Forces and potentials from energy bounds for ¹Σg⁺, ³Σu⁺ and ¹Σu⁺ in H₆⁴⁺ (line, R = 1.25 bohr)

Two electrons move in the continuum around fixed nuclei: H(1), H(2), H(3), H(4), H(5) and H(6) lie on a line in that order, with spacing R, where R = 1.25. In atomic units Ĥ = h₁ + h₂ + 1/r₁₂, with h = −∇²/2 − 1/r_H(1) − 1/r_H(2) − 1/r_H(3) − 1/r_H(4) − 1/r_H(5) − 1/r_H(6). Energies omit the nuclear repulsion, 5·1/1.25 + 4·1/2.5 + 3·1/3.75 + 2·1/5 + 1/6.25 = 6.96. The point group is D∞h, of whose rotations about the z axis only multiples of 45° are used to sort the states. In each of the sectors ¹Σg⁺ (totally symmetric), ³Σu⁺ (transforming like z) and ¹Σu⁺, the levels are E₀ ≤ E₁ ≤ …, with each multiplet counted once. What does an enclosure of E₀ prove about the exact state?

Bounds are rounded outwards (lower ones and ρ down, upper ones up), and the factor 2λ + 2c − s is rounded up. Relative widths come from the printed numbers.

Certified lower bounds on the levels of h include −3.1846 (1σg), −2.8124 (1σu), −2.3906 (2σg) and −1.9245 (2σu). Their sums bound the levels of Ĥ, as the repulsion is positive. Bazley's projection, 1/r₁₂ ≥ (Q r₁₂ Q)⁻¹ with Q spanned by the pairs of 28 orbitals, restores part of it:

sector | some low configurations without repulsion | Bazley's E₀ ≥ | Bazley's E₁ ≥
¹Σg⁺ | (1σg)² −6.3692, (1σu)² −5.6248, 1σg 2σg −5.5752 | −5.7638 | −5.1756
³Σu⁺ | 1σg 1σu −5.9970, 1σu 2σg −5.2030, 1σg 2σu −5.1091 | −5.6169 | −4.8597
¹Σu⁺ | 1σg 1σu −5.9970, 1σu 2σg −5.2030, 1σg 2σu −5.1091 | −5.3672 | −4.7229

A normalized ψ of K correlated Gaussians has λ = ⟨Ĥ⟩ and r = (Ĥ − λ)ψ. Even with half its kinetic energy, h is certified to stay above −4.2. So with T the electrons' kinetic energy and any s > 0, Ĥ + c ≥ (T + s)/2 for c = 8.4 + s/2. Given ρ ≤ E₁ and μ ≥ ⟨r|(Ĥ + c)⁻¹|r⟩, the weighted Temple inequality bounds λ − E₀ by ε = μ(ρ + c)/(ρ − λ). Where Bazley's bound on E₀ is closer, ε is the distance to that. The part χ of ψ orthogonal to the exact state lies above ρ and has ⟨χ|Ĥ − E₀|χ⟩ ≤ ε, so ‖χ‖² ≤ b = ε/(ρ − λ) and ⟨χ|T|χ⟩ ≤ τ = 2ε + (2λ + 2c − s)b. By hydrogen's inequality ⟨χ|1/r|χ⟩ ≤ ‖χ‖‖∇χ‖, its 1/r₁₂ is at most √(bτ), and its Σ1/r over both electrons twice that. For an operator A ≥ 0, √⟨A⟩ obeys the triangle inequality, so the exact mean lies between the two values (√⟨ψ|A|ψ⟩ ± √⟨χ|A|χ⟩)², once the larger is divided by 1 − b. Each step is rounded outwards, with μ covering the rounding of λ, and each ± has one more unit in its last digit for the rounding of the root before it.

¹Σg⁺ has ρ = −5.176, s = 1 and c = 8.9. Some smaller bases give:

K | λ | μ | ε | b | τ | √(T in ψ) ± √τ | exact T
32 | −5.7466 | 0.00412 | 0.0172 | 0.0302 | 0.195 | 1.299 ± 0.443 | [0.7, 3.2]
64 | −5.74801 | 0.000630 | 0.00411 | 0.00719 | 0.0464 | 1.300 ± 0.217 | [1.1, 2.4]
128 | −5.748209 | 6.92×10⁻⁵ | 0.000451 | 0.000789 | 0.00510 | 1.2999 ± 0.0716 | [1.50, 1.89]

At K = 256 (130 s), λ = −5.7482317 and μ = 5.87×10⁻⁶. Rounding up, ε = 0.0000383, b = 0.0000383/0.5722317 = 6.70×10⁻⁵, τ = 2·0.0000383 + 5.31·6.70×10⁻⁵ = 0.000433 and √(bτ) = 0.000171.

A | mean in ψ | its root ± √(bound in χ) | exact mean | relative width
T | 1.68989 | 1.3000 ± 0.0210 | [1.63, 1.75] | 7.1%
1/r₁₂ | 0.50316 | 0.7093 ± 0.0132 | [0.484, 0.523] | 7.8%
Σ1/r_H(1) | 0.80814 | 0.8990 ± 0.0186 | [0.775, 0.843] | 8.4%
Σ1/r_H(2) | 1.38161 | 1.1754 ± 0.0186 | [1.338, 1.426] | 6.4%
Σ1/r_H(3) | 1.78090 | 1.3345 ± 0.0186 | [1.731, 1.832] | 5.7%

³Σu⁺ has ρ = −4.86, s = 2 and c = 9.4. Some smaller bases give:

K | λ | μ | ε | b | τ | √(T in ψ) ± √τ | exact T
32 | −5.6117 | 0.00277 | 0.0052 | 0.00692 | 0.0491 | 1.384 ± 0.223 | [1.3, 2.7]
64 | −5.61278 | 0.000414 | 0.00250 | 0.00333 | 0.0236 | 1.385 ± 0.155 | [1.51, 2.38]
128 | −5.612935 | 4.44×10⁻⁵ | 0.000268 | 0.000356 | 0.00253 | 1.3847 ± 0.0504 | [1.78, 2.07]

At K = 256 (120 s), λ = −5.6129499 and μ = 4.18×10⁻⁶. Rounding up, ε = 0.0000253, b = 0.0000253/0.7529499 = 3.37×10⁻⁵, τ = 2·0.0000253 + 5.58·3.37×10⁻⁵ = 0.000239 and √(bτ) = 8.98×10⁻⁵.

A | mean in ψ | its root ± √(bound in χ) | exact mean | relative width
T | 1.91743 | 1.3847 ± 0.0156 | [1.874, 1.961] | 4.5%
1/r₁₂ | 0.358480 | 0.59873 ± 0.00949 | [0.347, 0.370] | 6.4%
Σ1/r_H(1) | 0.90005 | 0.9487 ± 0.0136 | [0.874, 0.927] | 5.9%
Σ1/r_H(2) | 1.47806 | 1.2158 ± 0.0136 | [1.445, 1.512] | 4.5%
Σ1/r_H(3) | 1.56631 | 1.2515 ± 0.0136 | [1.532, 1.601] | 4.4%

¹Σu⁺ has ρ = −4.723, s = 2 and c = 9.4. Some smaller bases give:

K | λ | μ | ε | b | τ | √(T in ψ) ± √τ | exact T
32 | −5.3442 | 0.00463 | 0.0230 | 0.0371 | 0.274 | 1.363 ± 0.525 | [0.7, 3.8]
64 | −5.34600 | 0.000811 | 0.00609 | 0.00978 | 0.0720 | 1.364 ± 0.270 | [1.1, 2.7]
128 | −5.346279 | 8.94×10⁻⁵ | 0.000671 | 0.00108 | 0.00795 | 1.3640 ± 0.0893 | [1.62, 2.12]

At K = 256 (110 s), λ = −5.3463088 and μ = 8.06×10⁻⁶. Rounding up, ε = 0.0000605, b = 0.0000605/0.6233088 = 9.71×10⁻⁵, τ = 2·0.0000605 + 6.11·9.71×10⁻⁵ = 0.000715 and √(bτ) = 0.000264.

A | mean in ψ | its root ± √(bound in χ) | exact mean | relative width
T | 1.86054 | 1.3640 ± 0.0269 | [1.78, 1.94] | 8.6%
1/r₁₂ | 0.54044 | 0.7351 ± 0.0164 | [0.516, 0.565] | 9.1%
Σ1/r_H(1) | 0.90699 | 0.9524 ± 0.0231 | [0.863, 0.952] | 9.8%
Σ1/r_H(2) | 1.34091 | 1.1580 ± 0.0231 | [1.28, 1.40] | 8.9%
Σ1/r_H(3) | 1.62575 | 1.2750 ± 0.0231 | [1.56, 1.69] | 8.0%

The total energy E is E₀ ∈ [λ − ε, λ] plus the centres' own 6.96. The virial theorem gives the force on a uniform stretch, −R dE/dR = E + ⟨T⟩:

state | E | E + ⟨T⟩ | dE/dR | the frame tends to
¹Σg⁺ | [1.2117, 1.2118] | [2.8417, 2.9618] | [−2.370, −2.273] | expand
³Σu⁺ | [1.3470, 1.3471] | [3.2210, 3.3081] | [−2.647, −2.576] | expand
¹Σu⁺ | [1.6136, 1.6137] | [3.3936, 3.5537] | [−2.85, −2.71] | expand

The exact means are ordered (with overlapping ones in braces) as follows.
T: ¹Σg⁺ < {¹Σu⁺, ³Σu⁺}
1/r₁₂: ³Σu⁺ < {¹Σg⁺, ¹Σu⁺}
Σ1/r_H(1): ¹Σg⁺ < {¹Σu⁺, ³Σu⁺}
Σ1/r_H(2): {¹Σu⁺, ¹Σg⁺} < ³Σu⁺
Σ1/r_H(3): {³Σu⁺, ¹Σu⁺} < ¹Σg⁺